Beyond T2 with three-electron density matrices: mercaptophosphaethyne (HSCP) with C–P at 2.6 Å, (8e, 7o)

The model geometry is planar Cs, with these bond lengths in Å: C–P 1.55; C–S 1.68; S–H 1.33. Angles: P–C–S 180°, H–S–C 100°. From there C–P is set to 2.6 Å, the pieces moving rigidly. H is the Coulomb Hamiltonian of 8 electrons in the 7 natural orbitals of a ¹A′ CASSCF/cc-pVDZ solution, with 15 inner orbitals (12 a′, 3 a″) kept full. This finite model is defined by its integrals in double precision, and its lower bounds say nothing about the continuum.

Orbitals (Cs labels; main atomic weights):
1 (a′): P 3s
2 (a′): σ(C–P); P 3p 34%, C 2s 33%, C 2p 31%
3 (a″): π(C–P); P 3p 65%, C 2p 32%
4 (a′): in-plane π(C–P); P 3p 54%, C 2p 43%
5 (a′): in-plane π*(C–P); C 2p 51%, P 3p 46%
6 (a″): π*(C–P, C–S); C 2p 58%, P 3p 34%
7 (a′): σ*(C–P); P 3p 65%, C 2s 18%

The determinant Φ with occupations |2222000⟩ lies at −776.2957 hartree. E is H's lowest singlet eigenvalue, in millihartree (mEh) from there, and −E will be called the correlation energy. How much of the gap that the two-electron conditions leave do the four three-electron conditions close, and which of them matter?

Energy bounds are rounded outwards (lower ones down, upper ones up). The gaps and percentages that follow come from the printed numbers, except the last sentence's shares, which are rounded to add up to 100%.

⟨H⟩ is linear in the one- and two-electron density matrices (the moments), so its minimum under conditions that every state obeys is a lower bound, here certified in interval arithmetic. The minimizing moments are called the optimum. With annihilators a, occupations n = a†a and their total N, ⟨B†B⟩ ≥ 0 for any linear combination B of monomials aa (D), a†a† (Q) or a†a (G). For aaa (T1) or a†aa (T2), the three-electron terms cancel in ⟨B†B + BB†⟩ ≥ 0. The moments are spin-invariant, and obey the sum rules ⟨X(N − 8)⟩ = ⟨XS_z⟩ = 0 for X = 1 or a†a.

Full CI (260 ¹A′ functions) gives a state Ψ with the leading weights |2222000⟩ 0.459, |2220200⟩ 0.140, |2211110⟩ 0.105, |2202020⟩ 0.071, |2112011⟩ 0.044, |2121101⟩ 0.040. With such a weight, Φ may lie well above the Hartree–Fock determinant, which would make relative gaps look smaller. Ψ proves E ≤ −266.412 and is numerically exact, so a lower bound's gap to that is its own slack. With two-electron moments alone:
conditions | E ≥ | gap | gap over −E | seconds
DQG | −286.01 | 19.598 | 7.4% | 0.2
DQG+T1 | −277.12 | 10.708 | 4.0% | 0.5
DQG+T1+T2 | −269.74 | 3.328 | 1.2% | 3.2

T1 and T2 each ask only that a sum of two squares be positive. With three-electron moments as further unknowns, each square can be held positive alone: ⟨B†B⟩ ≥ 0 for B of type aaa (D3) and a†a†a† (Q3), which add up to T1, and a†aa (E3) and a†a†a (F3), which add up to T2. The sum rules, now also with X = a†a†aa, tie the 56 electron triples to the 28 pairs. The unknowns grow from 365 to 3,903, and the new conditions are matrices of these sizes, by spatial symmetry.
operators | a′ | a″
D3, Q3, spin 1/2 | 60 | 52
D3, Q3, spin 3/2 | 15 | 20
E3, F3, spin 1/2 | 185 | 158
E3, F3, spin 3/2 | 75 | 72

Each line below adds some of them to DQG+T1+T2. An eigenvalue is the least value of a condition's mean square over B with coefficients of norm 1, and the last column has those below −10⁻⁵ of the conditions left out, at the optimum found. That optimum is uncertified. Its three-electron moments do not enter ⟨H⟩ and need not be unique, so one violated inequality can sometimes be mended at no cost, even where the whole condition cannot.
added | E ≥ | gap over −E | share of the DQG+T1+T2 gap closed | seconds | eigenvalues
D3 and Q3 | −269.60 | 1.2% | 4.2% | 49 | E3 −0.034, F3 −0.032
E3 | −267.668 | 0.47% | 62% | 54 | D3 −0.00036, Q3 −0.0024, F3 −0.0041
F3 | −267.131 | 0.27% | 78% | 54 | D3 −0.0015, Q3 −0.00032, E3 −0.0027
E3 and F3 | −266.881 | 0.18% | 86% | 65 | D3 −0.00006, Q3 −0.00017
all four | −266.864 | 0.17% | 86% | 67 | –

With D3 and Q3, the optimum violates E3, for example on orbitals 2 [σ(C–P)], 3 [π(C–P)], 4 [in-plane π(C–P)], 5 [in-plane π*(C–P)] and 6 [π*(C–P, C–S)]. Take B₁ = a†₅↓a₆↑a₄↑, B₂ = a†₂↓a₃↑a₂↑ and B₃ = a†₄↓a₄↑a₃↑.
rounded mean of | Ψ | optimum
B₁†B₁ = n₄↑(1−n₅↓)n₆↑ = n₄↑n₆↑ − n₄↑n₅↓n₆↑ | 0.1116 | 0.1092
B₂†B₂ = n₂↑(1−n₂↓)n₃↑ | 0.0219 | 0.0206
B₃†B₃ = n₃↑n₄↑(1−n₄↓) | 0.0259 | 0.0193
B₁†B₂ = a†₄↑a†₆↑a₅↓a†₂↓a₃↑a₂↑ = −a†₂↓a†₄↑a†₆↑a₅↓a₃↑a₂↑ | −0.0012 | 0.0079
B₁†B₃ = −n₄↑a†₄↓a†₆↑a₅↓a₃↑ | −0.0196 | −0.0157
B₂†B₃ = −n₃↑a†₂↑a†₄↓a₄↑a₂↓ | 0.0199 | 0.0204
For B = B₁ − 3B₂ + 3B₃, the last column gives ⟨B†B⟩ = 0.1092 + 9×0.0206 + 9×0.0193 − 6×0.0079 − 6×0.0157 − 18×0.0204 = −0.0405, against 0.0732 in Ψ. T2 lets this pass, because the optimum's ⟨BB†⟩ is about 0.26, which makes up for it. Imposing this 3×3 block alone gains next to nothing.

With E3, the optimum violates F3, for example on orbitals 1 [P 3s], 2 [σ(C–P)] and 3 [π(C–P)]. Take B₁ = a†₁↑a†₃↑a₂↓ and B₂ = a†₁↑a†₂↑a₃↓.
rounded mean of | Ψ | optimum
B₁†B₁ = (1−n₁↑)n₂↓(1−n₃↑) = n₂↓ − n₁↑n₂↓ − n₂↓n₃↑ + n₁↑n₂↓n₃↑ | 0.00037 | 0.00033
B₂†B₂ = (1−n₁↑)(1−n₂↑)n₃↓ | 0.00006 | −0.00002
B₁†B₂ = −(1−n₁↑)a†₂↑a†₂↓a₃↓a₃↑ | −0.00004 | −0.00047
The last column's −0.00002 for B₂ is already impossible, and the cross term makes it worse. For B = B₁ + B₂, ⟨B†B⟩ = 0.00033 − 0.00002 − 2×0.00047 = −0.00063, against 0.00035 in Ψ. T2 lets this pass, because the optimum's ⟨BB†⟩ is about 0.18, which makes up for it. Imposing this 2×2 block alone gives E ≥ −267.666, closing 0.2% of the gap of that rung.

The optima can be compared with Ψ. In this selection, n with no arrow counts both spins, and S is an orbital's spin.
rounded mean of | Ψ | all four | DQG+T1+T2 | DQG
n₁ | 1.994 | 1.994 | 1.993 | 1.987
n₂ | 1.755 | 1.757 | 1.762 | 1.783
n₃ | 1.529 | 1.531 | 1.543 | 1.559
n₄ | 1.392 | 1.397 | 1.422 | 1.385
n₅ | 0.609 | 0.605 | 0.580 | 0.621
n₆ | 0.472 | 0.470 | 0.457 | 0.442
n₇ | 0.248 | 0.247 | 0.241 | 0.223
a†₅↑a†₅↓a₄↓a₄↑ | −0.355 | −0.355 | −0.349 | −0.348
a†₆↑a†₆↓a₃↓a₃↑ | −0.284 | −0.283 | −0.276 | −0.246
a†₇↑a†₇↓a₂↓a₂↑ | −0.181 | −0.179 | −0.177 | −0.182
S₅·S₆ | −0.075 | −0.075 | −0.075 | −0.095
S₃·S₄ | −0.075 | −0.074 | −0.075 | −0.095

So −266.864 ≤ E ≤ −266.412. The three-electron conditions divide the gap by about 3.328/0.452 = 7.4, for 21 times the run time. What is left is the sum of the certificate's squares in Ψ. In the one found, before rounding, F3 holds 63%, E3 holds 30%, Q3 holds 6% and the others 1%.